24 + 10 + 1 unequal charges on the sphere S³ with the Coulomb repulsion 1/r

35 classical particles lie on the unit sphere in ℝ⁴: 24 of kind A with charge q = 1, 10 of kind B with charge q = 2 and 1 of kind C with charge q = 3. A pair at chord distance r has the energy qq′ times 1/r. Enclose the lowest total energy E₀.

Bounds are rounded outwards (lower ones down, upper ones up). Unless stated otherwise, gaps come from the printed bounds.

With t = x·y = 1 − r²/2, two unit charges have f(t) = 1/(2 − 2t)^(1/2). The zonal polynomials of S³ are P₁ = t, P₂ = (4t² − 1)/3, P₃ = 2t³ − t, P₄ = (16t⁴ − 12t² + 1)/5, … By the addition theorem, Σ_ij z_i z_j P_k(t_ij) ≥ 0 for any weights z.

First take z = q. Then any h = Σ c_k P_k ≤ f with c₁, c₂, … ≥ 0 gives E₀ ≥ [2209c₀ − 73h(1)]/2, as Σq = 47 and Σq² = 73. That is the Delsarte–Yudin problem for M = 2209/73 ≈ 30.26 equal particles. If their low multipoles vanished, a particle's partners would have Σ t^j = M⟨t^j⟩ − 1, with the uniform average ⟨t^j⟩, that is −1, 6.5651, −1, 2.7825, −1, 1.3641, … The best h of degree m touches f at the nodes t of their Gauss or Radau rule, with weights w, and proves 36.5 Σ w f. The table uses the unrounded t and w.
m | t (w) | f(t) | lower bound
1 | −0.034 (29.26) | 0.6953 | 742.6
2 | −1 (5.65), 0.197 (23.61) | 0.5000, 0.7891 | 783.1
3 | −0.532 (13.85), 0.414 (15.41) | 0.5712, 0.9235 | 808.1
4 | −1 (1.87), −0.339 (15.19), 0.492 (12.21) | 0.5000, 0.6112, 0.9923 | 814.97
5 | −0.759 (5.8), −0.150 (13.44), 0.540 (10.03) | 0.5332, 0.6594, 1.043 | 817.76
6 | −1 (0.07), −0.750 (5.83), −0.146 (13.36), 0.541 (10) | 0.5000, 0.5345, 0.6605, 1.043 | 817.78

A single h touches f at the same t for all pairs, whatever their charges. Instead give pairs of the kinds a and b their own h_ab = c_ab + Σ G_k[a, b] P_k ≤ f. If the matrices G_k are positive semidefinite, each multipole term T_k = ½ Σ_ij q_i q_j G_k[a_i, a_j] P_k(t_ij) is nonnegative, and E is a constant plus Σ_pairs qq′(f − h_ab) + Σ T_k. A certificate of degree 3, checked in interval arithmetic, is
h_AA = 0.78842 + 0.5002 P₁ + 0.2927 P₂ + 0.1558 P₃
h_AB = 0.78704 + 0.4844 P₁ + 0.2736 P₂ + 0.1294 P₃
h_AC = 0.7848 + 0.47 P₁ + 0.2552 P₂ + 0.1095 P₃
h_BB = 0.78472 + 0.4693 P₁ + 0.2558 P₂ + 0.1077 P₃
h_BC = 0.78185 + 0.4553 P₁ + 0.2386 P₂ + 0.091 P₃
The lone C has no pair of its own, and G_k[C, C] = 0.4418, 0.2226, 0.077. The G_k pass an exact positivity test, with determinants 7.1×10⁻⁹, 6.8×10⁻¹⁰, 9.8×10⁻¹⁰. The constant is qq′c_ab for each pair, less ½q² Σ_k G_k[a, a] for each particle:
E₀ ≥ 276 × 0.78842 + 480 × 0.78704 + 72 × 0.7848 + 180 × 0.78472 + 60 × 0.78185 − 12 × 0.9487 − 20 × 0.8328 − 4.5 × 0.7414 = 808.67262.

Semidefinite programs give the best certificates. The middle columns are the dual optimum's nearest shell with at least 0.05 partners, as t (partners), and are uncertified.
degree | A around A | A around B | A around C | B around B | B around C | lower bound | seconds
1 | −0.01 (23) | −0.032 (24) | −0.055 (24) | −0.055 (9) | −0.078 (10) | 742.7 | 0.06
2 | 0.234 (18.83) | 0.2 (19.31) | 0.165 (16.53) | 0.164 (7.12) | 0.128 (9.74) | 783.3 | 0.09
3 | 0.471 (11.95) | 0.417 (12.12) | 0.36 (14.95) | 0.361 (5.35) | 0.302 (4.61) | 808.7 | 0.1
5 | 0.638 (7.08) | 0.543 (7.47) | 0.443 (11.03) | 0.447 (4.3) | 0.349 (4.3) | 819.108 | 0.2
7 | 0.649 (6.29) | 0.559 (7.41) | 0.49 (8.3) | 0.448 (3.86) | 0.376 (4.68) | 819.737 | 0.3
12 | 0.652 (5.75) | 0.559 (7.82) | 0.485 (11.21) | 0.457 (3.64) | 0.378 (2.65) | 819.797 | 0.6
20 | 0.652 (5.75) | 0.559 (7.82) | 0.485 (11.21) | 0.457 (3.64) | 0.378 (2.65) | 819.797 | 1.2

The best of 800 numerical descents has its nearest pairs in these ranges (up to four in a row).
pairs | t (partners) | energy of all such pairs
A around A | 0.76 to 0.52 (5.42), 0.42 (0.17), 0.35 (0.08), 0.29 to −0.09 (8.75) | 214.1671
A around B | 0.6 to 0.53 (8.3), 0.14 (0.2), 0.05 to −0.24 (8.8), −0.38 (0.2) | 376.5833
A around C | 0.55 to 0.5 (8), 0.43 to 0.38 (2), −0.05 to −0.06 (4), −0.14 to −0.21 (4) | 56.2770
B around B | 0.47 to 0.35 (3.4), −0.14 to −0.23 (4), −0.78 to −0.82 (1.6) | 131.5193
B around C | 0.39 (2), 0.33 (1), −0.19 to −0.26 (5), −0.8 (2) | 41.5496
So 819.797 ≤ E₀ ≤ 820.097. Relative to the correlation energy (the 86.45 saved over random positions), the gap is 2.7% with a single h of degree 6, and with matrices 90% at degree 1, 43% at 2, 13% at 3, 1.1% at 5, 0.42% at 7, 0.35% at 12 and 0.35% at 20.

From unrounded values, the last gap comes from f − h on AA pairs (23%), T₆ (15%), f − h on AB pairs (10%), T₄ (10%) and other terms, each no larger (42% in all). In the degree-20 certificate, the top eigenvectors of G₁, G₂, …, times the charges, weight a C 2.73, 2.37, 1.87, 1.24, 0.47, −0.51 times as much as an A, against the charge ratio 3.